Certified bond orders and spin densities of the cation of aniline in the Hubbard model

The neutral parent is C₆H₇N, with the SMILES Nc1ccccc1. Its seven heavy atoms, numbered in that order, have one π orbital each, and the seven bonds are 1–2–…–7 and 2–7. The Hamiltonian is H = −t Σ hᵢⱼ + Σ εᵢnᵢ + U Σ nᵢ↑nᵢ↓, where hᵢⱼ = Σσ (c†ᵢσ cⱼσ + h.c.) hops along a bond. Here t = 1 and U = 4, so energies are in units of t. The site energy εᵢ is −3.5 on nitrogen 1, and 0 elsewhere.

Consider the lowest state of this finite lattice model with seven π electrons and total spin S = Sᶻ = 1/2, or the equal mixture if there are several. We bound its expectation values of 12 local operators X, such as h₁₂, Sᶻ₅, n₂↑n₂↓ and S₃·S₄. A bond's order is ⟨hᵢⱼ⟩/2.

Bounds are rounded outwards (lower ones down, upper ones up, after a tiny safety margin that can shift even round values). Ratios and percentages come from the printed numbers.

The Hückel levels are −3.809, −1.921, −1, −0.877, 1, 1.073 and 2.033, so seven free electrons leave an open shell, with one in the orbital at −0.877. Atom by atom, the frontier orbital is (0.21, −0.54, −0.34, 0.24, 0.56, 0.24, −0.34) at −0.877. A Lanczos vector of spin 1/2 over 1225 determinants shows that the lowest doublet has ⟨H⟩ ≤ −8.1578, against −7.3319 for the best determinant found, a correlation energy of 0.8259. So that doublet's ⟨X⟩ lies between the least and greatest values over all moments that obey its ceiling on ⟨H⟩, make ⟨A†B⟩ a positive semidefinite matrix, and have ⟨A†Z⟩ = 0 for Z = Σnᵢ − 7 and the total Sᶻ − 1/2 and S⁺. They are also invariant under the symmetry (3↔7, 4↔6). A and B run over 1, cᵢσ, nᵢ, nᵢ↑nᵢ↓, cᵢ↑cᵢ↓ and the spins Sᵢ and the families below, together with adjoints, spin-rotated images and i ↔ j.

level | added | moments | ⟨H⟩ ≥ | room under the ceiling | room/correlation energy | seconds for all X
1 | nᵢ↓cᵢ↑ on the 7 atoms | 252 | −8.7972 | 0.6394 | 77% | 2.0
2 | Sᶻᵢcⱼ↑ + S⁻ᵢcⱼ↓ on the 7 bonds | 491 | −8.4344 | 0.2766 | 33% | 5.4
3 | Sᶻᵢcₖ↑ + S⁻ᵢcₖ↓ on the 8 pairs i, k two bonds apart; nᵢcⱼ↑ on the 7 bonds; c†ⱼ↓cᵢ↑cᵢ↓ on the 7 bonds | 1967 | −8.2680 | 0.1102 | 13% | 110
4 | stationarity conditions, ⟨[H, A†B]⟩ = 0, true of any eigenstate, for A and B of the form cᵢ↑ or nᵢ↓cᵢ↑ | 1967 | −8.2570 | 0.0992 | 12% | 130

Each end of each interval on ⟨X⟩ has its own verified certificate.

X | free electrons | level 1 | level 2 | level 3 | level 4 | symmetry-averaged trial state
h₁₂ | 0.658 | [0.01, 1.74] | [0.44, 1.58] | [0.731, 1.454] | [0.876, 1.310] | 1.198
h₂₃ | 0.927 | [0.24, 1.32] | [0.46, 1.19] | [0.584, 1.055] | [0.684, 0.951] | 0.776
h₃₄ | 1.506 | [0.32, 1.63] | [0.59, 1.51] | [0.806, 1.392] | [0.896, 1.273] | 1.183
h₄₅ | 1.059 | [0.31, 1.40] | [0.53, 1.31] | [0.674, 1.195] | [0.778, 1.100] | 0.935
h₁₂ − h₂₃ | −0.269 | [−1.11, 1.36] | [−0.63, 1.03] | [−0.250, 0.817] | [−0.050, 0.597] | 0.422
Sᶻ₁ | 0.021 | [−0.22, 0.45] | [−0.17, 0.37] | [−0.060, 0.284] | [−0.002, 0.209] | 0.119
Sᶻ₄ | 0.030 | [−0.24, 0.34] | [−0.23, 0.28] | [−0.163, 0.153] | [−0.138, 0.112] | −0.072
Sᶻ₅ | 0.154 | [−0.25, 0.48] | [−0.23, 0.42] | [−0.100, 0.358] | [−0.040, 0.316] | 0.203
n₁↑n₁↓ | 0.914 | [0.05, 1.00] | [0.19, 0.94] | [0.312, 0.820] | [0.434, 0.758] | 0.557
n₂↑n₂↓ | 0.083 | [−0.01, 0.34] | [0.00, 0.24] | [0.018, 0.168] | [0.055, 0.107] | 0.074
S₂·S₃ | −0.068 | [−0.68, 0.68] | [−0.39, 0.06] | [−0.261, −0.012] | [−0.230, −0.033] | −0.103
S₃·S₄ | −0.210 | [−0.69, 0.69] | [−0.54, −0.03] | [−0.479, −0.180] | [−0.443, −0.201] | −0.380

No level proves that bond 1–2 has a higher order than 2–3, that the interaction lowers ⟨S₃·S₄⟩ or that the spin density on atom 4 is negative, as in the trial state. Subtracting level 4's intervals of h₁₂ and h₂₃ would give [−0.075, 0.626], 1.08 times as wide as bounding the difference itself. Stationarity narrows the intervals by 19% for S₃·S₄ up to 65% for n₂↑n₂↓.

A worse trial state raises the ceiling. At level 3 the interval for h₂₃ then grows like this:

ceiling raised by | room | interval | width/√room
0 | 0.1102 | [0.584, 1.055] | 1.4
0.1 | 0.2102 | [0.484, 1.131] | 1.4
0.3 | 0.4102 | [0.333, 1.229] | 1.4
2 | 2.1102 | [−0.472, 1.415] | 1.3

From the first row to the third, the width goes as the room to the power 0.49, near the ½ expected if the least energy at fixed ⟨X⟩ is quadratic in ⟨X⟩.